Quantum bond vibrations in a C₁₆H₁₂ skeleton with three six-membered rings

In a Su–Schrieffer–Heeger model without Coulomb terms, 16 π electrons in all, each of spin ½, move on 16 carbon atoms, bonded along 1–2–3–4–5–6–7–8–9–10–1, 3–8, 7–11–12–13–14–15–16–11. The one-electron matrix h has −t on each of the 18 bonds, and each t is the coordinate of its own untruncated oscillator, with the potential (t − 1)²/κ and the quantum ω. In units of an unstrained bond's hopping, κ = 0.8 and ω = 0.1. Enclose the ground energy E, counted from the free oscillators' zero-point energy.

Bounds are rounded outwards (lower ones down, upper ones up), and both terms of a bond's energy are rounded so as to lower it. The tables' gaps come from the printed numbers.

At t = 1, det(x + h) = (x − 1)³(x + 1)³(x² − 2)(x⁸ − 13x⁶ + 55x⁴ − 80x² + 18). The occupied Hückel levels are −2.413, −2.055, −1.637, −1.414, −1.000, −1.000, −1.000, −0.522, which before rounding give −22.084. A Lewis structure that doubles 1–10, 2–3, 4–5, 6–7, 8–9, 11–16, 12–13, 14–15, at t = 1.8, gives E ≤ −8·2.8 = −22.4.

At any geometry the electrons' energy is at least −tr|X|, with X = h − μ, and tr|X| ≤ tr(A + XA⁻¹X)/2 for every matrix A > 0. That is quadratic in the t's, so H lies above a set of softened harmonic oscillators. For μ = 0 and a diagonal A, each atom adds −A/2. A bond gains −ct², with c the mean of 1/A on its two atoms, and its ground energy is −c/(1 − κc) + (ω/2)(√(1 − κc) − 1).
A = 2.3, as in McClelland's bound, gives E ≥ −16·1.15 − 18(0.6667 + 0.0097) = −30.5752. Better, take A = 2.2 on the twelve atoms with two bonds and 2.6 on the four atoms with three bonds:
nine bonds of type 2–2: c = 5/11, 1 − κc = 7/11, energy −0.7143 − 0.0102
six bonds of type 2–3: c = 60/143, 1 − κc = 95/143, energy −0.6316 − 0.0093
three bonds of type 3–3: c = 5/13, 1 − κc = 9/13, energy −0.5556 − 0.0084
So E ≥ −(12·2.2 + 4·2.6)/2 − 9·0.7245 − 6·0.6409 − 3·0.564 = −30.4579.

From above, relaxing the bonds to t = 1 + κp, with p the bond order, moves the levels to −3.51, −3.09, −2.50, −2.09, −1.54, −1.52, −1.45, −0.89, at an elastic cost of 5.564. From the unrounded levels, that determinant gives E ≤ −27.627, and mixing in states with one phonon and one electron–hole pair gives E ≤ −27.686 (30 ms). The unrounded levels' HOMO–LUMO gap goes from 1.045 to 1.772. The tables give upper minus lower bound relative to the upper bound's gain over Hückel, here 5.602. The choice A = |X|, with μ at the Fermi level, makes the inequality exact at one geometry. At the relaxed one its diagonal is 2.03, 1.97, 2.32, 1.95, 2.04, 1.96, 2.23, 2.29, 1.98, 2.03, 2.30, 1.99, 2.05, 2.02, 2.05, 1.99. The first two rows are worked above, and each later bound is a separate certificate with a full matrix A.
A | E ≥ | gap
a number | −30.5752 | 52%
by number of bonds | −30.4579 | 49%
|X| with every t ≈ 1.49 | −27.951 | 4.7%
|X| at the relaxed geometry | −27.867 | 3.2%
optimized (10 ms) | −27.865 | 3.2%

At the relaxed geometry the comparison potential touches the true one and is convex, so for classical nuclei that geometry is the global minimum (to 10⁻⁶ in energy). The optimized A leaves frequencies of 0.64 to 0.83 times ω. Against the determinant it loses 0.238, 0.77% of that in the potential's minimum and 99.23% in zero-point energy, while the phonon admixture gains 0.059. Uncertified:
bonds | Hückel p | relaxed t | mean t in the lower bound
1–2, 9–10 | 0.72 | 1.60 | 1.59
1–10 | 0.61 | 1.46 | 1.46
2–3 | 0.56 | 1.43 | 1.43
3–4 | 0.55 | 1.43 | 1.42
3–8 | 0.52 | 1.44 | 1.44
4–5 | 0.71 | 1.59 | 1.59
5–6 | 0.62 | 1.47 | 1.47
6–7 | 0.67 | 1.57 | 1.55
7–8 | 0.51 | 1.40 | 1.40
7–11 | 0.39 | 1.26 | 1.27
8–9 | 0.57 | 1.44 | 1.43
11–12, 11–16 | 0.61 | 1.50 | 1.50
12–13, 15–16 | 0.68 | 1.54 | 1.54
13–14, 14–15 | 0.66 | 1.53 | 1.52

one change | range of relaxed t | E ≥, relaxed A | E ≥, optimized A | E ≤ | gap
ω = 0.03 | as above | −27.699 | −27.699 | −27.645 | 0.97%
ω = 0.3 | as above | −28.345 | −28.329 | −27.790 | 9.4%
ω = 0.5 | as above | −28.823 | −28.780 | −27.880 | 16%
ω = 1 | as above | −30.018 | −29.860 | −28.062 | 30%
κ = 0.1 | 1.04 to 1.07 | −22.813 | −22.813 | −22.785 | 4.0%
κ = 0.2 | 1.07 to 1.15 | −23.540 | −23.539 | −23.486 | 3.8%
κ = 0.3 | 1.11 to 1.22 | −24.264 | −24.264 | −24.186 | 3.7%
κ = 1.2 | 1.37 to 1.92 | −30.737 | −30.734 | −30.490 | 2.9%
κ = 1.5 | 1.43 to 2.17 | −32.888 | −32.884 | −32.597 | 2.7%